Is there a gap in a qutrit chain with the moves 021 ↔ 022 and 111 ↔ 121?

Each site of an infinite chain has the states |0⟩, |1⟩, |2⟩, and H = Σhᵢ, where hᵢ acts on 3 consecutive sites as P₁ + 3P₂ + 2P₃, with orthogonal projectors on
P₁: |021⟩ − |022⟩
P₂: 2|111⟩ − |121⟩
P₃: the span of |122⟩, |212⟩
Bound Δ, the infimum of the positive spectrum over all finite defects and domain walls between zero-energy states.

All bounds are rounded outwards (lower ones down, upper ones up). The percentage width comes from the printed bounds.

The moves conserve the count N(1) + N(2). Up to period 3, the repeating patterns on which no term acts are 0, 2, 01, 02, 001, 002, 011 and 012.

Upper bounds. H maps a finite defect in such patterns only to other shapes and positions of it, and any positive level among these is at least Δ. A search of thousands of defects for low levels gave these examples:
- …000 222… and …000 21 222… form a closed class, which stays in place. On it 2H = [[1,−1], [−1,9]]. Here the lowest level is (5 − √17)/2 ≤ 0.4385.
- …000 212 000… and …000 222 000… form a closed class, which stays in place. On it 2H = [[5,−1], [−1,1]]. Here the lowest level is (3 − √5)/2 ≤ 0.3820.
- …222 1111 000…, …222 1211 000… and …222 1121 000… form a closed class, which stays in place. On it 5H = [[24,−6,−6], [−6,13,0], [−6,0,3]]. Here the lowest level is at most 0.235903, a root of 25x³ − 200x² + 351x − 72.

On 4 sites, h₁+h₂ splits the strings on which it acts into connected classes:
0021 0022 (and 4 more with this spectrum): [[1,−1], [−1,1]]/2, eigenvalues 0, 1
0111 0121 (and 1 more with this spectrum): [[12,−6], [−6,3]]/5, eigenvalues 0, 3
0122 (and 6 more with this spectrum): 2
0212 0222: [[5,−1], [−1,1]]/2, characteristic polynomial x² − 3x + 1, eigenvalues (3 − √5)/2, (3 + √5)/2
1111 1121 1211: [[24,−6,−6], [−6,3,0], [−6,0,3]]/5, eigenvalues 0, 3/5, 27/5
1112 1212 (and 1 more with this spectrum): [[12,−6], [−6,13]]/5, characteristic polynomial 5x² − 25x + 24, eigenvalues (25 − √145)/10, (25 + √145)/10
2122: 4

On 5 sites, h₁+h₂+h₃ has these lowest classes:
00021 00022 (and 18 more with this spectrum): [[1,−1], [−1,1]]/2, eigenvalues 0, 1
00212 00222 (and 4 more with this spectrum): [[5,−1], [−1,1]]/2, characteristic polynomial x² − 3x + 1, eigenvalues (3 − √5)/2, (3 + √5)/2
01111 01121 01211 (and 1 more with this spectrum): [[24,−6,−6], [−6,3,0], [−6,0,3]]/5, eigenvalues 0, 3/5, 27/5
02111 02121 02211 02221: [[29,−12,−5,0], [−12,31,0,−5], [−5,0,5,0], [0,−5,0,5]]/10, characteristic polynomial 10x⁴ − 70x³ + 133x² − 73x + 12, eigenvalues 0.330, 0.434, 1.97, 4.27
02122 02222: [[9,−1], [−1,1]]/2, characteristic polynomial x² − 5x + 2, eigenvalues (5 − √17)/2, (5 + √17)/2
11111 11121 11211 12111 12121: [[36,−6,−6,−6,0], [−6,15,0,0,−6], [−6,0,3,0,0], [−6,0,0,15,−6], [0,−6,0,−6,16]]/5, characteristic polynomial (x − 3)(125x⁴ − 1750x³ + 6885x² − 7416x + 1728), eigenvalues 0.321, 1.21, 3, 4.43, …
11112 11212 12112 (and 1 more with this spectrum): [[24,−6,−6], [−6,13,0], [−6,0,3]]/5, characteristic polynomial 25x³ − 200x² + 351x − 72, eigenvalues 0.236, 2.19, 5.57

Lower bounds. Let εₘ be the least nonzero level of m consecutive terms with open ends. Terms more than 2 apart commute, so their products are ≥ 0, and ‖h‖ ≤ 3. Squaring the block and adding its translates, as Knabe did, then gives Δ ≥ (mεₘ − 2² × 3)/(m − 2), which no length below makes positive. More flexibly, a semidefinite program makes Σᵢⱼhᵢhⱼ/(m − |i − j|) − γΣhᵢ/m + Y⊗1 − 1⊗Y ≥ 0 on the block, where Y acts on the excited states of m − 1 terms, within each class of strings that they connect. Over all translates Y cancels and only distant products are missing, so H² ≥ γH and Δ ≥ γ.
m | largest matrix | εₘ ≥ | in the class of | unknowns in Y | γ | seconds
3 | 5 | 0.2359 | 11112 | 27 | fails (≈ −0.63) | 0.07
4 | 8 | 0.2359 | 011112 | 134 | 0.184 | 0.8
5 | 13 | 0.2359 | 0011112 | 557 | 0.235902 | 4
6 | 21 | 0.2359 | 00011112 | – | not run | 0.5

What mattered at m = 5. Each version of that inequality is limited by a worst block state (uncertified), whose products at distance 0, 1, … add up to about the best γ, in units of its energy. With Y = 0 it has 13, 28, 32, 20, 7% of its energy on successive terms (averaged over degenerate states), whereas Y forces equal shares.
version | % of its energy in the leading parts of h | products by distance | γ
Y = 0 | P₂: 85, P₃: 15 | 2.846, −3.260, ≈0, ≈0, ≈0 | none
no products beyond distance 2 | P₂: 85, P₃: 15 | 2.849, −3.285, 0.417 | none
full | P₂: 82, P₃: 18 | 2.820, −2.584, ≈0, ≈0, ≈0 | 0.235902

So 0.235902 ≤ Δ ≤ 0.235903, a width of under 0.001% of the upper bound.